Boundary terms in a cluster bound for the periodic Anderson model on the triangular lattice at n = 2

Spin-½ electrons move on an infinite two-dimensional lattice. Each site i also has a second orbital, labelled i′. The bond vectors, in the lattice basis, are (1,0), (0,1), (1,1). Each site has six bonds.

  H = −Σ_bonds t T_ij + Σ_sites [U₂ d_i′ + ε′ n_i′ − v T_ii′],

with T_ij = Σ_σ (c†_iσ c_jσ + h.c.), n_i = n_i↑ + n_i↓ and d_i = n_i↑ n_i↓. Here t = 1, U₂ = 4, ε′ = −2 and v = 1.5. There are n = 2 electrons per site, and e is the ground-state energy per site.

Take the cluster 00 01 10, with sites numbered 1 to 3 in that order. Sites are named by position, so 10 is the site at (1,0). Which equalities between the means of equivalent operators raise its lower bound on e most, once the weights of H's own terms are optimized?

Bounds are rounded outwards (lower ones down, upper ones up). Gaps and percentages come from the printed numbers.

Averaging a ground state over the lattice's symmetries keeps its energy and gives equivalent terms equal means. So if a cluster operator h has the same total coefficient, for each type of term, as one cell of H − μ Σ (n_i + n_i′), then e − 2μ = ⟨h⟩, which is at least the lowest level λ of h over all sectors of particle number and Sᶻ. Each bound has its own best μ, and a cluster's means refer to a mixture of the lowest states of h with the right density. The cluster has the bonds 12 13. Equal weights give
  h = −0.5(T_11′ + T_22′ + T_33′) − 1.5(T_12 + T_13) + (4/3)(d_1′ + d_2′ + d_3′) − (2/3)(n_1′ + n_2′ + n_3′) − μ[(1/3)(n_1 + n_1′ + n_2 + n_2′ + n_3 + n_3′)],
and e ≥ −7.1056 at μ ≈ 0.00. The largest sector has 400 states. Some of the means that should agree are (uncertified)
  d_1′ 0.037, d_2′ 0.112;
  T_11′ 0.513, T_22′ 1.173.
The optimized weights, at μ = 0, round to
  h = −1.48 T_11′ − 0.02(T_22′ + T_33′)/2 − 3(T_12 + T_13)/2 + 3.92 d_1′ + 0.08(d_2′ + d_3′)/2 − 1.96 n_1′ − 0.04(n_2′ + n_3′)/2.
With 0, 1, 2, … electrons the lowest levels are about 0.00, −3.19, −5.96, −6.76, −6.788, −6.810, −6.815, −6.810, −6.788, −6.76, −5.96, −3.19, 0.00. The proved minimum gives e ≥ −6.8150. A separate certificate, not shown, has less rounded coefficients, and its own minimum over all particle numbers gives −6.8149.

Upper bounds come from trial states. Uncorrelated sites, filled at random so as to minimize just the on-site terms, have energy about −4.1623. A Hartree–Fock state in a quadrupled cell (local spins up to 0.27 per orbital, hardly any net spin) gives e ≤ −4.8104. Separate strips holding 11/15 of the bonds, in matrix-product states of bond dimension 120, give e ≤ −4.8021. A gap is the distance from a lower bound to −4.8104, relative to the energy −4.1623 + 4.8104 = 0.6481 gained over the uncorrelated sites.

If operators F and G are equivalent in the lattice, a multiple of F − G may be added to h, and the best one forces ⟨F⟩ = ⟨G⟩. Below, operators are averaged over the permutations generated by (2 3). We write S_i for the spin at i, X_ij = Σ_σ (c†_iσ c_jσ + h.c.) n_i,−σ, Y_ij = Σ_σ (c†_iσ c_jσ + h.c.)(n_i,−σ − n_j,−σ)², S_ij = ½ c†_i σ c_j + h.c. (σ being the Pauli matrices) and R_kij = c†_k↑ c†_k↓ (c_i↓ c_j↑ + c_j↓ c_i↑) + h.c. For the five types of operator whose means disagree most, among simple ones on up to three orbitals, imposing just the most violated relation gives
  S_2′·S_1′2 − S_1′·S_12′, with mean 0.222: e ≥ −6.8148;
  X_1′2 − X_2′1, with mean 0.186: e ≥ −6.7498;
  n_2′ S_1·S_1′ − n_1′ S_2·S_2′, with mean 0.145: e ≥ −6.7675;
  S_1·S_1′ − S_2·S_2′, with mean 0.145: e ≥ −6.7583;
  n_2 S_1·S_1′ − n_1 S_2·S_2′, with mean 0.145: e ≥ −6.7680.
Each step below makes such trials and keeps the best, reoptimizing all coefficients. An arrow is a translation, and ~ another symmetry.
step | F | G | their sites | ⟨F⟩, ⟨G⟩ before | both after | lower bound | its rise as a share of the starting gap
1 | X_1′2 | X_2′1 | 00 01 ~ 01 00 | 0.190, 0.004 | 0.151 | −6.7498 | 3.2%
2 | T_12′ | T_1′2 | 00 01 ~ 00 01 | 0.149, −0.045 | 0.000 | −6.7009 | 2.4%
3 | Y_22′ | Y_11′ | 01 → 00 | 0.614, 0.458 | 0.456 | −6.6997 | 0.1%
4 | R_212′ | R_11′2 | 01 00 ~ 00 01 | 0.242, 0.222 | 0.226 | −6.6977 | 0.1%
5 | S_1′·S_2 | S_1·S_2′ | 00 01 ~ 00 01 | 0.054, 0.024 | 0.023 | −6.6968 | 0.04%
6 | S_1′·S_12′ | S_2′·S_1′2 | 00 01 ~ 01 00 | 0.191, 0.173 | 0.190 | −6.6965 | 0.01%

Optimizing the weights of H's terms imposes 4 relations and gives −6.8149. Whole families (on any orbitals, primed or not), with P_ij = c†_i↑ c†_i↓ c_j↓ c_j↑ + h.c., add to that:
family | more relations | lower bound | share of that gap closed
+ X_ij | 6 | −6.7453 | 3.5%
+ S_i·S_j | 2 | −6.7582 | 2.8%
+ n_k S_i·S_j | 6 | −6.7625 | 2.6%
+ P_ij | 2 | −6.7778 | 1.9%
+ d_k T_ij | 6 | −6.7784 | 1.8%
+ n_i n_j | 2 | −6.7888 | 1.3%
+ n_i d_j | 6 | −6.7892 | 1.3%
+ d_k S_i·S_j | 6 | −6.7931 | 1.1%
+ n_k n_i n_j | 2 | −6.7949 | 1.0%
+ d_i d_j | 2 | −6.7999 | 0.7%
+ Y_ij | 2 | −6.8053 | 0.5%
+ d_i | 1 | −6.8091 | 0.3%
+ the families on up to two orbitals together | 24 | −6.6977 | 5.8%
+ the families on up to three orbitals together | 62 | −6.6946 | 6.0%
The first eight families' largest mismatches at the optimized weights are X_1′2 0.190 against X_2′1 0.004; S_1·S_1′ −0.093 against S_2·S_2′ −0.238; n_2 S_1·S_1′ −0.093 against n_1 S_2·S_2′ −0.238; P_12′ −0.00001 against P_1′2 −0.026; d_1 T_22′ 0.194 against d_2 T_11′ 0.113; n_1 n_2′ 1.000 against n_1′ n_2 0.974; n_2′ d_1 0.248 against n_1′ d_2 0.183; d_2 S_1·S_1′ 0.002 against d_1 S_2·S_2′ −0.056.
The families S_k·S_ij, R_kij, n_k T_ij and T_ij, with 19 relations in all, gain next to nothing alone and have no row. The last row took 6 s from a warm start, and the six chosen relations reach 98% of its gain over their starting point.

The gap 1.8842 of the best bound splits among the terms of H by the difference of their uncertified means:
term | coefficient per site | mean in the bound | in the best trial state | part of the gap
d_i′ | 4 | 0.05358 | 0.20151 | 0.5917
n_i′ | −2 | 1.00000 | 1.04756 | −0.0951
T_ii′ | −1.5 | 0.71184 | 1.35735 | −0.9683
T_ij | −3 | 1.28037 | 0.49513 | 2.3557
These approximate parts add up to 1.8840.

Result: −6.6946 ≤ e ≤ −4.8104, a gap of 291%. The lower bound comes from adding the families on up to three orbitals together, by a separate certificate that is not shown.